Ge–H stretches of fluorogermane with 2 quanta

In fluorogermane (SMILES [F][GeH3]), take 3 Ge–H bonds that share their Ge atom, and no other motion. With Δrᵢ a bond's extension and Morse parameters a = 1.44 Å⁻¹, let xᵢ = aᵢΔrᵢ ∈ ℝ, pᵢ = −i∂/∂xᵢ and yᵢ = 1 − exp(−xᵢ). Masses, angles and B3LYP/def2-SVP force constants, rounded, give in cm⁻¹

H = 35.2(p₁² + p₂² + p₃²) − 0.36(p₁p₂ + p₁p₃ + p₂p₃) + 33100(y₁² + y₂² + y₃²) + 130(y₁y₂ + y₁y₃ + y₂y₃).

With eigenvalues E₀ ≤ E₁ ≤ … counted by multiplicity, enclose the cluster E₄ to E₉, in which the bonds share 2 quanta. All claims are about this model, not about experiment.

Bounds, including derived ones and the highest Ritz value, are rounded outwards (lower ones down, upper ones up), and the fraction paid for each cross term is rounded up. Percentages come from the printed numbers.

Uncoupled, the Morse levels are 2158.814(v + ½) − 35.2(v + ½)². In products of those states the cluster's diagonal energies are 7318.6 for |200⟩, |020⟩, |002⟩; 7389.2 for |110⟩, |101⟩, |011⟩. Moving one quantum gives elements such as ⟨200|H|110⟩ = −4.5 and ⟨110|H|101⟩ = −3.2; for harmonic bonds 1 and 2 with a single quantum it would be −0.18·30.66 + 65/30.66 = −3.4, where 30.66 is √(33100/35.2). The eigenvalues of this block are the usual local-mode estimate, and are not bounds.

To count levels, pay for each cross term out of its two squares (2|ab| ≤ a² + b²). That leaves 0.988 of the pᵢ² terms and 0.996 of the yᵢ² terms, so H is at least a sum of Morse oscillators with levels 2141.527(v + ½) − 34.7776(v + ½)². It gives E₄ ≥ 7260.5, which is 56.6 too low. But it has just 10 states with at most 2 quanta, and the lowest of the others, |003⟩, proves E₁₀ ≥ 9193.4.

That is 1801 above the highest Ritz value in those 10 products, 7392.68, so Temple's inequality, with that Ritz vector's variance, gives E₉ ≥ 7392.49. For the other levels it would divide by spacings inside the cluster. Lehmann's method needs only the outer gap: if (H − λ)(H − 9193.4) is negative on a j-dimensional space, then E_(10−j) > λ. The table gives the distance between Lehmann's and Ritz's bounds before rounding (but with their floating-point margins), for three levels and for the widest in the cluster, which is also given relative to the cluster's spread of 75.5.

quanta in the basis | functions | E₀ | E₄ | E₉ | widest | widest/spread | time
≤ 2 | 10 | 0.0019 | 0.23 | 0.18 | 0.34 | 0.45% | 50 ms
≤ 4 | 35 | 8.8×10⁻⁶ | 0.024 | 0.017 | 0.028 | 0.037% | 70 ms
≤ 6 | 84 | 1.4×10⁻⁷ | 0.00022 | 0.00014 | 0.00022 | 0.00029% | 100 ms
≤ 8 | 165 | 9.5×10⁻⁸ | 3.2×10⁻⁶ | 1.9×10⁻⁶ | 3.2×10⁻⁶ | 4.2×10⁻⁶% | 500 ms

The best enclosures are 3211.88527 ≤ E₀ ≤ 3211.88528 and the following. The last column is the Ritz state's weight on products with all quanta in one bond, uncertified.

level | enclosure | block's eigenvalue | which is | weight
E₄ | [7317.10521, 7317.10522] | 7317.208 | too high | 0.98
E₅, E₆ | [7318.37317, 7318.37319] | 7318.4676 | too high | 1.00
E₇ | [7383.80390, 7383.80391] | 7383.914 | too high | 0.02
E₈, E₉ | [7392.59406, 7392.59407] | 7392.6714 | too high | 0.004

The same calculation encloses the lower clusters. The lowest 3 levels of a cluster span [9.7419, 9.7420] with 1 quantum and [1.2679, 1.2680] with 2. So for these Ge–H bonds the span provably shrinks from 1 to 2 quanta.

Gaps and ratios use the printed bounds unless stated. Intermediate decimals and uncertified values are each rounded from full precision.